Weighted clusters for the spin-1/2 Heisenberg model on the kagome lattice with centred hexagons, J = (1, 0.5)

Spins 1/2 sit on the infinite kagome lattice with centred hexagons. Its 2D cell has four sites (A1 to A3, B), and A2(0,1) is A2 shifted by (0,1) cells. Each cell's twelve bonds form two symmetry classes:
class 1, J₁ = 1: A1–A2, A1–A2(0,1), A1–A3, A1–A3(−1,1), A2–A3, A2–A3(−1,0) (making a connected net)
class 2, J₂ = 0.5: A1–B, A1–B(−1,0), A2–B(−1,0), A2–B(0,−1), A3–B, A3–B(0,−1) (spokes, making a connected net)
H = Σ J Sᵢ·Sⱼ counts each bond once, with ħ = 1. Bound the ground-state energy per site, e.

Bounds are rounded outwards (lower ones down, upper ones up), and a tiny safety margin can shift even round values. Unless stated otherwise, gaps and percentages come from the printed numbers.

Let c₁, c₂ be the means of ⟨S·S⟩ over each class. Then e = 1.5 c₁ + 0.75 c₂. Adding angular momenta shows c₁ + 2c₂ ≥ −3/4 on a triangle (A1, A3, B) and 3c₁ ≥ −3/4 on a triangle (A1, A2, A3). Multiplying by 0.375 and 0.375 and summing gives e ≥ −0.5625.

Any state bounds e from above. These repeat a unit along the given cell vectors, perhaps with commuting or disjoint gates on top, so that interval arithmetic can evaluate them on the infinite lattice.
optimized unit | repeated by | e ≤
twelve unentangled spins | (1,1) (1,−2) | −0.2812
twelve spins with 36 commuting gates exp(−iθSᶻSᶻ), one a bond, in local axes | (1,1) (1,−2) | −0.3814
one 12-site cluster | (1,1) (1,−2) | −0.3788
one 13-site and one 11-site cluster joined by five 4-site gates | (3,−3) (1,1) | −0.3993

For Anderson's cluster bound, spread one cell's total couplings, 6 for c₁ and 3 for c₂, over the matching terms in a cluster, to make an operator W. Averaged over its symmetry copies, ⟨W⟩ = 4e in the ground state, so e ≥ λ/4 for its lowest eigenvalue λ. The weights can be tuned, and other terms added with weights that cancel over equivalent places, since neither changes that average. These are six of 48 clusters tried with tuned weights, each the best trade-off of bound and simplicity in its size range, except III, picked as a weaker contrast:
I, a class-1 triangle with one of its nine neighbours: A1, A2, A3, B
II, A1 with its six neighbours: A1, B, B(−1,0), A2, A3, A2(0,1), A3(−1,1)
III, B with its six neighbours: B, A1, A3, A1(1,0), A2(1,0), A2(0,1), A3(0,1)
IV, a class-2 bond with seven of its eight neighbours and two further sites: A1, B, B(−1,0), A3, A2(0,1), A2, A3(−1,1), A2(1,0), A3(0,1), A1(0,1), A1(1,−1)
V, B with its six neighbours and six further sites: B, A1, A3, A1(1,0), A2(1,0), A2(0,1), A3(0,1), A2, A1(0,1), A3(1,0), A1(1,−1), A2(1,1), A3(−1,1)
VI, a triangle with seven of its nine neighbours and five further sites: A1, A3, B, A2, A1(1,0), A3(0,1), A2(1,1), A2(1,0), A2(0,1), A1(1,−1), A3(−1,1), B(1,−1), B(−1,1), A1(0,1), A3(1,0)

The table has certified lower bounds on e, with the number of free weights in brackets. The gap is from a row's best bound to the best trial state's energy, relative to that energy's magnitude, 0.3993.
cluster | sites | bonds by class | equal weights | tuned weights | added pair terms | added four-site terms | gap | seconds
I | 4 | 3+2 | −0.7501 | −0.5626 (1) | none free | none free | 41% | <0.1
II | 7 | 6+6 | −0.5661 | −0.4756 (2) | none free | −0.4756 (3) | 19% | <0.1
III | 7 | 6+6 | −0.7007 | none free | none free | none free | 75% | <0.1
IV | 11 | 12+8 | −0.5514 | −0.4680 (9) | −0.4618 (20) | not run | 16% | 0.5
V | 13 | 18+6 | −0.5544 | −0.4574 (1) | −0.4571 (2) | −0.4555 (5) | 14% | 1
VI | 15 | 18+12 | −0.5158 | −0.4537 (7) | −0.4492 (20) | not run | 12% | 14
On VI, tuned weights close 53% of the gap from −0.5158 and added pair terms 3.9%. The 4 sites of I beat the 7 of III by 0.1381.

Number the sites of VI from 1 to 15. Each row's terms share its weight evenly.
for | terms | equal weight | mean in a ground state of that W | tuned weight
c₁ | 1–2, 5–6 | 2/3 | 0.107 | 0.75
c₁ | 1–4, 2–4, 5–7, 6–7 | 4/3 | −0.403 | 0.91
c₁ | 1–9, 2–8, 5–8, 6–9 | 4/3 | −0.129 | 1.95
c₁ | 1–11, 2–10, 5–15, 6–14 | 4/3 | −0.296 | 0.99
c₁ | 8–10, 8–15, 9–11, 9–14 | 4/3 | −0.224 | 1.4
c₂ | 1–3, 2–3, 3–5, 3–6 | 1 | −0.226 | 1.54
c₂ | 3–8, 3–9 | 0.5 | −0.168 | 0.96
c₂ | 8–12, 9–13 | 0.5 | −0.068 | 0.31
c₂ | 10–12, 11–13, 12–15, 13–14 | 1 | −0.389 | 0.19
Equal weights let c₁ be −0.403 on 1–4 but 0.107 on the equivalent 1–2. Tuning gives these two terms the weights 0.23 and 0.38, and both means become −0.207 in a mixture of the tuned W's lowest states. For total Sᶻ = 1/2, 3/2, 5/2, 7/2, 9/2, W's lowest levels are −1.8148, −1.8148, −1.7864, −1.7304, −1.3120, and no other sector goes below the least of them. With these rounded weights, interval Cholesky factorization proves W ≥ −1.8148, so e ≥ −0.4537.

That optimum still tells apart operators that the lattice makes equivalent. Added terms equalize the sets (a), (b) and (c) in turn, each the best of up to four tried, using seven of the 13 further free weights.
set | added terms | mean just before its turn | weight
(a) | S·S on 1–6, 2–5 | 0.162 | 0.114
(a) | S·S on 1–8, 2–9, 5–9, 6–8 | 0.148 | −0.351
(a) | S·S on 4–10, 4–11, 7–14, 7–15 | 0.205 | 0.028
(a) | S·S on 10–15, 11–14 | 0.211 | 0.209
(b) | S·S on 1–13, 2–12, 5–12, 6–13 | 0.193 | 0.222
(b) | S·S on 3–4, 3–7 | 0.160 | −0.076
(b) | S·S on 3–10, 3–11, 3–14, 3–15 | 0.163 | −0.146
(c) | S·S on 1–10, 2–11, 5–14, 6–15 | −0.063 | −0.145
(c) | S·S on 1–14, 2–15, 5–10, 6–11 | −0.031 | 0.203
(c) | S·S on 4–8, 4–9, 7–8, 7–9 | −0.047 | −0.058
The nine earlier weights are now 0.555, 0.794, 2.115, 0.868, 1.668, 1.288, 0.956, 0.469, 0.287. With this rounding, W ≥ −1.7988, so e ≥ −0.4497, a gain of 0.004. With unrounded weights, the three steps bring 62%, 20% and 17% of the gain (99% in all, owing to rounding). The table's −0.4492 comes from a separate certificate, with all 20 free weights tuned to seven decimals.

The best lower bound is the table's entry for VI with added pair terms, whose certificate isn't printed. So −0.4492 ≤ e ≤ −0.3993, which is 0.1181 to 0.1680 below the unentangled state's −0.2812. Diagonalizing 20 sites with periods (2,−3) (1,1) gives an uncertified −0.4398.
uncertified mean | optimum of cluster VI | best trial state | difference × coefficient in e
c₁ | −0.2084 | −0.1885 | 0.0299
c₂ | −0.1822 | −0.1554 | 0.0201
The last column adds up to 0.0500, which differs from cluster VI's gap of 0.0499 owing to rounding.

Retuning cluster V, without added terms, at other values of J₂ gives these bounds, beside its uncertified means:
J₂ | e ≥ | c₁ | c₂
−0.1 | −0.3580 | −0.23 | 0.07
0.1 | −0.3579 | −0.23 | −0.09
0.3 | −0.4015 | −0.22 | −0.17
0.7 | −0.5169 | −0.20 | −0.20
0.9 | −0.5778 | −0.20 | −0.20
1.3 | −0.7025 | −0.19 | −0.21
Used as a trial state at another J₂, the original ground state has energy e + (1.5 c₂)(J₂ − 0.5), which can't be below that row's bound. Since e ≤ −0.3993, J₂ = 1.3 gives c₂ ≥ (−0.7025 + 0.3993)/1.2 ≥ −0.253 and J₂ = 0.1 gives c₂ ≤ (−0.3579 + 0.3993)/(−0.6) ≤ −0.069.